Contact forces on a line: energy bounds for AAAABC with masses 1 : 1 : 2

Particles on a continuous line, at zero total momentum, have H = Σpᵢ²/2mᵢ − Σgᵢⱼ δ(xᵢ − xⱼ), with ħ = 1, masses m_A = 1, m_B = 1 and m_C = 2, and couplings g_AA = 3, g_AB = 3, g_AC = 4 and g_BC = 1. Like particles are bosons. Bound the bottom E of the spectrum of AAAABC, and test its stability.

Bounds given as decimals are rounded outwards (lower ones down, upper ones up), and decimal values of ε down. Percentages come from the printed numbers.

Pairs. If the kinetic energy is shared out as Σaᵢⱼpᵢⱼ², with pᵢⱼ conjugate to xᵢ − xⱼ, each attractive pair contributes at least −g²/4a. With μ the reduced mass, the naive a = 1/(10μ) drops the pairs' overall motion, and Hall and Post's a = (mᵢ + mⱼ)/(2μΣm) does not. Their optimized version also mixes spectators' momenta into each pᵢⱼ (particles are numbered alphabetically). Percentages are gaps to the best upper bound, relative to its size.
The attractive pairs AA, AB, AC and BC get a = (1/5, 1/5, 3/20, 3/20) and E ≥ 6 × (−45/4) + 4 × (−45/4) + 4 × (−80/3) − 5/3 = −1325/6 (126%), or a = (2/7, 2/7, 9/28, 9/28) and E ≥ 6 × (−63/8) + 4 × (−63/8) + 4 × (−112/9) − 7/9 = −4655/36 (33%). With p₁₂ = (p₁ − p₂)/2, p₁₅ = (p₁ − p₅)/2 + (1/15)(p₂ + p₃ + p₄) + (1/10)p₆, p₁₆ = (p₁ − p₆)/2 − (3/20)(p₂ + p₃ + p₄) − (1/10)p₅ and p₅₆ = (p₅ − p₆)/2 − (5/26)(p₁ + p₂ + p₃ + p₄), the shares can be a = (0.29650, 0.31207, 0.34293, 0.081138), rounded down, and E ≥ −124.11 (27%).

Orderings. Cut space into the orderings of the particles, and split each contact's g into shares y and y′ for the two orderings that meet there. In one ordering, give the particles numbers u that step up by y from left to right. Completing the squares |∂ᵢΨ + 2mᵢuᵢΨ|², with Σmu shifted to 0, absorbs those shares and leaves the energy ε = −2[Σmu² − (Σmu)²/Σm], so E ≥ min ε. One choice is y = g/2. Another is Barta's, 2mᵢuᵢ = −∂ᵢ ln ψ for ψ = exp(−Σκᵢⱼ|xᵢ − xⱼ|) with κ = μg, and then ε is ψ's local energy. Mirror images are counted together.
Here κ = 3/2 (AA), 3/2 (AB), 8/3 (AC) and 2/3 (BC).
ordering | ε for y = g/2 | 2mu from ψ | its ε
AAAABC | −80 | −26/3, −17/3, −8/3, 1/3, 16/3, 34/3 | −932/9
AAAACB | −628/7 | −26/3, −17/3, −8/3, 1/3, 10, 20/3 | −940/9
AAABAC | −815/7 | −26/3, −17/3, −8/3, 7/3, 10/3, 34/3 | −878/9
AAABCA | −475/7 | −26/3, −17/3, −8/3, 7/3, 6, 26/3 | −958/9
AAACAB | −755/7 | −26/3, −17/3, −8/3, 14/3, 17/3, 20/3 | −908/9
AAACBA | −509/7 | −26/3, −17/3, −8/3, 14/3, 11/3, 26/3 | −962/9
AABAAC | −815/7 | −26/3, −17/3, −2/3, 1/3, 10/3, 34/3 | −824/9
AABACA | −775/7 | −26/3, −17/3, −2/3, 1/3, 6, 26/3 | −904/9
AABCAA | −458/7 | −26/3, −17/3, −2/3, 2/3, 17/3, 26/3 | −968/9
AACAAB | −755/7 | −26/3, −17/3, −2/3, 8/3, 17/3, 20/3 | −860/9
AACABA | −755/7 | −26/3, −17/3, −2/3, 8/3, 11/3, 26/3 | −914/9
ABAAAC | −815/7 | −26/3, −11/3, −8/3, 1/3, 10/3, 34/3 | −770/9
ABAACA | −775/7 | −26/3, −11/3, −8/3, 1/3, 6, 26/3 | −850/9
ACAAAB | −775/7 | −26/3, −6, −1/3, 8/3, 17/3, 20/3 | −796/9
BAAAAC | −815/7 | −20/3, −17/3, −8/3, 1/3, 10/3, 34/3 | −716/9
Halving is limited by AAABAC, where u = (0, 3/2, 3, 9/2, 6, 8) and E ≥ −2[391/2 − 31²/7] = −815/7 (19%). Barta's choice is limited by AABCAA, and gives E ≥ −968/9 (10%).

Best shares. Maximizing min ε, with y + y′ ≥ g at each contact, is a convex problem, whose solution is rounded here. The last column compares its multipliers with the orderings' probabilities in the best one-term trial state, each rounded so that they add up to 1.
ordering | y | ε | probability
AAAABC | 1.5, 1.5, 1.5, 2.258, 0.257 | −97.67 | 0.040 / 0.040
AAAACB | 1.5, 1.5, 1.5, 2.161, 0.743 | −97.65 | 0.070 / 0.068
AAABAC | 1.5, 1.5, 2.123, 0.742, 1.409 | −97.68 | 0.043 / 0.042
AAABCA | 1.5, 1.5, 2.308, 0.392, 2.591 | −97.67 | 0.063 / 0.060
AAACAB | 1.5, 1.5, 2.217, 1.839, 0.645 | −97.69 | 0.089 / 0.084
AAACBA | 1.5, 1.5, 2.338, 0.608, 2.355 | −97.66 | 0.076 / 0.069
AABAAC | 1.5, 2.048, 0.877, 1.5, 1.48 | −97.67 | 0.045 / 0.048
AABACA | 1.5, 2.182, 0.692, 1.528, 2.52 | −97.66 | 0.067 / 0.068
AABCAA | 1.5, 2.34, 0.5, 2.472, 1.5 | −97.65 | 0.074 / 0.072
AACAAB | 1.5, 2.292, 1.783, 1.5, 0.787 | −97.65 | 0.094 / 0.095
AACABA | 1.5, 2.388, 1.662, 0.66, 2.213 | −97.65 | 0.081 / 0.078
ABAAAC | 2.009, 0.952, 1.5, 1.5, 1.543 | −97.67 | 0.048 / 0.052
ABAACA | 2.107, 0.818, 1.5, 1.612, 2.457 | −97.66 | 0.073 / 0.073
ACAAAB | 2.379, 1.708, 1.5, 1.5, 0.893 | −97.67 | 0.083 / 0.088
BAAAAC | 0.991, 1.5, 1.5, 1.5, 1.621 | −97.66 | 0.054 / 0.063
So E ≥ −97.69, and with six decimals in y, E ≥ −97.66 (0.12%, 0.1 s).

Upper bounds. The state exp(−Σ c × gap between neighbours) is continuous if each rate c depends only on the two groups that the gap separates, and an ordering then has weight Π1/c, as does its mirror image.
Barta's ψ has c = 26/3 (A|AAABC), 20/3 (B|AAAAC), 34/3 (C|AAAAB), 43/3 (AA|AABC), 37/3 (AB|AAAC), 44/3 (AC|AAAB), 50/3 (BC|AAAA), 17 (AAA|ABC) and 15 (AAB|AAC), and the weighted mean of its ε gives E ≤ −97.17. Rates (8.5, 7, 12, 14, 13, 15, 16, 17, 15) give −97.21, and a sum of six such terms gives −97.54 (12 s).

Result. The same method bounds the fragments, whose energies are the break-up thresholds. For the whole cluster, −97.66 ≤ E ≤ −97.54. The thresholds obey E(AAAAC) ≥ −67.27, E(AAABC) ≥ −56.09, E(AAAAB) ≥ −45.00 and E(AAAC) + E(AB) ≥ −38.97, and the rest are no lower than the last, so AAAABC is stable by at least 30.